Is there a complete gap above band 1 of an oblique lattice with plane group p2?

An atom in the infinite continuum has H = −∇² + V with

V = −0.6 cos x + 0.5 cos y.

The coordinates are the phases bᵢ·r of the cell's reciprocal basis, so ∇² = ∂x² + 0.5∂x∂y + 1.25∂y², with energies in units of ħ²b₁²/2m. Reciprocal vectors G = (h, j) have integer entries, and |G|² = h² + 0.5hj + 1.25j². Bound Δ = min E₂(k) − max E₁(k), over the whole Brillouin zone of the primitive cell. Γ is the point k = 0.

Bounds are rounded outwards (lower ones down, upper ones up), and squared distances are rounded up. Percentages and bounds on Δ come from the printed numbers, unless marked “before rounding” or “by slope”.

Term by term, V ≥ v = −(0.6×1 + 0.5×1) = −1.1. Treated as separate oscillators (uncertified), the wells give Δ ≈ 0.98.

well at (in units of π) | per primitive cell | V | curvatures κ | quanta √(2κ) | lowest level
(0, 1) | 1 | −1.10 | 0.475, 0.750 | 0.975, 1.22 | −0.003

Symmetry and time reversal leave 1/2 of the zone, a polygon with corners (5/38, −10/19), (−5/38, 10/19), (23/38, −8/19), (15/38, 8/19) and (15/38, −11/19), where |k|² ≤ 35/76. Plane waves up to a cutoff give upper bounds. On the rest H(k) ≥ d(G) = (|G| − |k|max)² − 1.1. If every d exceeds 1, subtracting Σ V|G⟩⟨G|V/(d − 1) over them (Schur) gives a lower matrix, whose levels below 1 are lower bounds at every k. Where a coarse search puts the edges, the two matrices give:

G² up to | waves | least d | E₁ at (1/2, −1/2) | E₂ at (1/2, −1/2)
4 | 11 | (√4.25 − 0.679)² − 1.1 ≈ 0.8 | ≤ −0.041, no lower bound | ≤ 0.390, no lower bound
7 | 23 | (√8.75 − 0.679)² − 1.1 ≈ 4.1 | [−0.06550, −0.06517] | [0.35029, 0.35077]
17 | 51 | (√18.25 − 0.679)² − 1.1 ≈ 11.8 | [−0.065347, −0.065346] | [0.350495, 0.350496]

With 51 waves, the symmetry points and corners show that Δ ≤ 0.351 + 0.066 = 0.417:

k | levels for V = 0 | E₁ | E₂
Γ | 0, 1 (×2) | [−0.254, −0.253] | [0.852, 0.853]
(1/2, 0) | 1/4 (×2) | [−0.186, −0.185] | [0.397, 0.398]
(0, 1/2) | 5/16 (×2) | [−0.124, −0.123] | [0.362, 0.363]
(1/2, −1/2) | 7/16 (×2) | [−0.066, −0.065] | [0.350, 0.351]
(5/38, −10/19) | 0.33 (×2) | [−0.116, −0.115] | [0.368, 0.369]
(23/38, −8/19) | 0.46 (×3) | [−0.080, −0.079] | [0.371, 0.372]

In between, use that H(k) − |k|² is affine in k. Cut the domain into six cells and freeze the lowest state of each centre. Its energy is at least E₁ and convex in k, so the corners prove E₁ ≤ 0.067:

corners | top Ritz value there
(0, 0), (−5/38, 10/19), (15/38, 8/19) | −0.160, −0.027, 0.042
(5/38, −10/19), (0, 0), (5/19, −1/19) | 0.024, −0.236, −0.193
(5/38, −10/19), (23/38, −8/19), (5/19, −1/19) | 0.012, 0.031, −0.162
(5/38, −10/19), (23/38, −8/19), (15/38, −11/19) | −0.047, 0.028, −0.064
(5/19, −1/19), (0, 0), (15/38, 8/19) | −0.208, −0.206, 0.067
(5/19, −1/19), (23/38, −8/19), (15/38, 8/19) | −0.181, 0.037, 0.039

For E₂, cut the domain afresh, and in each cell add to the lower matrix a large multiple of the projector on the centre's lowest state. That has rank one, so the least eigenvalue μ is still at most E₂. For any point c, μ − |k − c|² is concave in k, so its least value at the corners bounds the whole cell. With rounded entries this gives E₂ ≥ 0.075:

corners | μ there | c | squared distance to c | least difference
(0, 0), (−5/38, 10/19), (15/38, 8/19) | 0.850, 0.291, 0.371 | (0.05, 0.49) | 0.315, 0.032, 0.113 | 0.258
(5/38, −10/19), (0, 0), (5/19, −1/19) | 0.240, 0.844, 0.537 | (0.14, −0.5) | 0.002, 0.298, 0.293 | 0.238
(5/38, −10/19), (23/38, −8/19), (5/19, −1/19) | 0.294, 0.298, 0.544 | (0.36, −0.47) | 0.063, 0.070, 0.207 | 0.228
(5/38, −10/19), (23/38, −8/19), (15/38, −11/19) | 0.367, 0.369, 0.358 | (0.37, −0.47) | 0.068, 0.065, 0.015 | 0.299
(5/19, −1/19), (0, 0), (15/38, 8/19) | 0.547, 0.826, 0.345 | (0.37, 0.33) | 0.215, 0.335, 0.013 | 0.332
(5/19, −1/19), (23/38, −8/19), (15/38, 8/19) | 0.512, 0.274, 0.307 | (0.5, −0.02) | 0.062, 0.192, 0.232 | 0.075

Conversely, E₁ ≥ −0.065347 at (1/2, −1/2) and E₂ ≤ 0.350496 there too, so Δ ≤ 0.415843. The slack is the distance to that, as a share of its size. Now bisect the worst cell repeatedly, each half keeping its parent's bound if that is better. Here the corner values and distances aren't rounded. For comparison, the last column uses only that √(E + 1.1) has slope at most 1 in k, with at least as many cells.

cells | max E₁ ≤ | min E₂ ≥ | Δ ≥ | slack | time | Δ ≥, by slope
3 + 3 | 0.156 | −0.126 | −0.282 | 168% | 12 ms | −2.489
6 + 6 | 0.067 | 0.080 | 0.013 | 97% | 39 ms | −1.514
24 + 24 | −0.026 | 0.327 | 0.353 | 15% | 0.2 s | −0.395
100 + 100 | −0.065321 | 0.350491 | 0.415812 | 0.0075% | 0.6 s | 0.130

So 0.415812 ≤ Δ ≤ 0.415843, and the gap is complete. Before rounding, the cutoff's uncertainty in the two levels behind the upper bound makes up under 1% of this interval. Discarding the cells whose bounds rule them out puts the maximum within 0.038 of (1/2, −1/2) and the minimum within 0.0072 of (1/2, −1/2), up to symmetry. The oscillator estimate is about 2.4 times the gap.

The same proof at other depths gives:

V scaled by | max E₁ | min E₂ | Δ
0.25 | [0.372, 0.375] | [0.315, 0.316] | [−0.060, −0.056]
0.5 | [0.242, 0.244] | [0.361, 0.362] | [0.117, 0.120]
0.75 | [0.094, 0.095] | [0.382, 0.384] | [0.287, 0.290]
1 | [−0.065347, −0.065321] | [0.350491, 0.350496] | [0.415812, 0.415843]

The gap opens between 0.25 and 0.5 times this depth.